Lehmann's and Ritz's bounds from two functions for a quartic single well

(a) A particle on the line has H = −d²/dx² + V with V = x⁴/2 + x²/2 + x/2 (ħ²/2m = 1). E₀ < E₁ < … are its levels. Enclose E₀ and E₁ with 2 × 2 matrices.
(b) As in (a), with V = x⁴/2 + x²/2 + 2x.

Bounds, including those on roots, are rounded outwards (lower ones down, upper ones up). Percentage gaps come from the rounded numbers as printed.

(a) The harmonic potential V₀ = 9x²/4 + 9x/16 has levels eₙ = (3/2)(2n + 1) − 9/256. Since
  V − V₀ + 13/8 = x⁴/2 − 7x²/4 − x/16 + 13/8 = (x − 4/3)²[(1/2)(x + 4/3)² + 199/8064] + (25/8064)(x + 8/15)² ≥ 0
min–max gives E₂ ≥ 1911/256 − 13/8 = 1495/256 > 23/4.

Put K = H − 23/4, and take χ₁ = φ = e^(−3x²/4) and χ₂ = xφ. Then Kχ₁ = (x⁴/2 − 7x²/4 + x/2 − 17/4)φ and Kχ₂ = (x⁵/2 − 7x³/4 + x²/2 − 5x/4)φ. Averaging over the normalized φ², x is Gaussian with mean 0 and variance 1/3, so ⟨x⟩ = 0, ⟨x²⟩ = 1/3, ⟨x³⟩ = 0, ⟨x⁴⟩ = 1/3, ⟨x⁵⟩ = 0, ⟨x⁶⟩ = 5/9, ⟨x⁷⟩ = 0, ⟨x⁸⟩ = 35/27, ⟨x⁹⟩ = 0 and ⟨x¹⁰⟩ = 35/9. Then
  A₁₁ = (χ₁, Kχ₁) = ⟨x⁴/2 − 7x²/4 + x/2 − 17/4⟩ = 1/6 − 7/12 − 17/4 = −14/3
  A₁₂ = (χ₁, Kχ₂) = ⟨x⁵/2 − 7x³/4 + x²/2 − 5x/4⟩ = 1/6
  A₂₂ = (χ₂, Kχ₂) = ⟨x⁶/2 − 7x⁴/4 + x³/2 − 5x²/4⟩ = 5/18 − 7/12 − 5/12 = −13/18
  B₁₁ = (Kχ₁, Kχ₁) = ⟨x⁸/4 − 7x⁶/4 + x⁵/2 − 19x⁴/16 − 7x³/4 + 121x²/8 − 17x/4 + 289/16⟩ = 35/108 − 35/36 − 19/48 + 121/24 + 289/16 = 4765/216
  B₁₂ = (Kχ₁, Kχ₂) = ⟨x⁹/4 − 7x⁷/4 + x⁶/2 + 5x⁵/16 − 7x⁴/4 + 79x³/8 − 11x²/4 + 85x/16⟩ = 5/18 − 7/12 − 11/12 = −11/9
  B₂₂ = (Kχ₂, Kχ₂) = ⟨x¹⁰/4 − 7x⁸/4 + x⁷/2 + 29x⁶/16 − 7x⁵/4 + 37x⁴/8 − 5x³/4 + 25x²/16⟩ = 35/36 − 245/108 + 145/144 + 37/24 + 25/48 = 383/216
and the overlaps are S = [[1, 0], [0, 1/3]]. A is negative definite, with determinant 361/108.

Write E = 23/4 − s. Ritz's det(A + sS) = 0 is 36s² − 246s + 361 = 0, with roots of at least 4.699 and 2.133. Lehmann's det(B + sA) = 0 is 155952s² − 1110396s + 1755299 = 0, with roots of at most 4.752 and 2.369. The latter is Ritz's method for 1/K on the vectors Kχ, and gives lower bounds on E₀ and E₁, since K has no third negative level.

So 0.998 ≤ E₀ ≤ 1.051 and 3.381 ≤ E₁ ≤ 3.617, gaps of 2.1% and 9.3% of the numerical spacing. The uncertified numerical values are 1.0147 and 3.5457.

(b) The harmonic potential V₀ = 49x²/25 + 49x/25 has levels eₙ = (7/5)(2n + 1) − 49/100. Since
  V − V₀ + 7/6 = x⁴/2 − 73x²/50 + x/25 + 7/6 = (1/2)(x² − 3/2)² + (1/25)(x + 1/2)² + 19/600 ≥ 0
min–max gives E₂ ≥ 651/100 − 7/6 = 1603/300 > 16/3.

Put K = H − 16/3, and take χ₁ = φ = e^(−(x + 1/2)²) and χ₂ = xφ. Then Kχ₁ = (x⁴/2 − 7x²/2 − 2x − 13/3)φ and Kχ₂ = (x⁵/2 − 7x³/2 − 2x² − x/3 + 2)φ. Averaging over the normalized φ², x is Gaussian with mean −1/2 and variance 1/4, so ⟨x⟩ = −1/2, ⟨x²⟩ = 1/2, ⟨x³⟩ = −1/2, ⟨x⁴⟩ = 5/8, ⟨x⁵⟩ = −13/16, ⟨x⁶⟩ = 19/16, ⟨x⁷⟩ = −29/16, ⟨x⁸⟩ = 191/64, ⟨x⁹⟩ = −655/128 and ⟨x¹⁰⟩ = 1187/128. Then
  A₁₁ = (χ₁, Kχ₁) = ⟨x⁴/2 − 7x²/2 − 2x − 13/3⟩ = 5/16 − 7/4 + 1 − 13/3 = −229/48
  A₁₂ = (χ₁, Kχ₂) = ⟨x⁵/2 − 7x³/2 − 2x² − x/3 + 2⟩ = −13/32 + 7/4 − 1 + 1/6 + 2 = 241/96
  A₂₂ = (χ₂, Kχ₂) = ⟨x⁶/2 − 7x⁴/2 − 2x³ − x²/3 + 2x⟩ = 19/32 − 35/16 + 1 − 1/6 − 1 = −169/96
  B₁₁ = (Kχ₁, Kχ₁) = ⟨x⁸/4 − 7x⁶/2 − 2x⁵ + 95x⁴/12 + 14x³ + 103x²/3 + 52x/3 + 169/9⟩ = 191/256 − 133/32 + 13/8 + 475/96 − 7 + 103/6 − 26/3 + 169/9 = 54007/2304
  B₁₂ = (Kχ₁, Kχ₂) = ⟨x⁹/4 − 7x⁷/2 − 2x⁶ + 119x⁵/12 + 15x⁴ + 61x³/3 + 7x²/3 − 23x/9 − 26/3⟩ = −655/512 + 203/32 − 19/8 − 1547/192 + 75/8 − 61/6 + 7/6 + 23/18 − 26/3 = −57055/4608
  B₂₂ = (Kχ₂, Kχ₂) = ⟨x¹⁰/4 − 7x⁸/2 − 2x⁷ + 143x⁶/12 + 16x⁵ + 19x⁴/3 − 38x³/3 − 71x²/9 − 4x/3 + 4⟩ = 1187/512 − 1337/128 + 29/8 + 2717/192 − 13 + 95/24 + 19/3 − 71/18 + 2/3 + 4 = 35311/4608
and the overlaps are S = [[1, −1/2], [−1/2, 1/2]]. A is negative definite, with determinant 19321/9216.

Write E = 16/3 − s. Ritz's det(A + sS) = 0 is 2304s² − 15072s + 19321 = 0, with roots of at least 4.791 and 1.75. Lehmann's det(B + sA) = 0 is 44515584s² − 332462112s + 558809329 = 0, with roots of at most 4.914 and 2.555.

So 0.419 ≤ E₀ ≤ 0.543 and 2.778 ≤ E₁ ≤ 3.584, gaps of 4.3% and 28% of the numerical spacing. The uncertified numerical values are 0.4558 and 3.3490.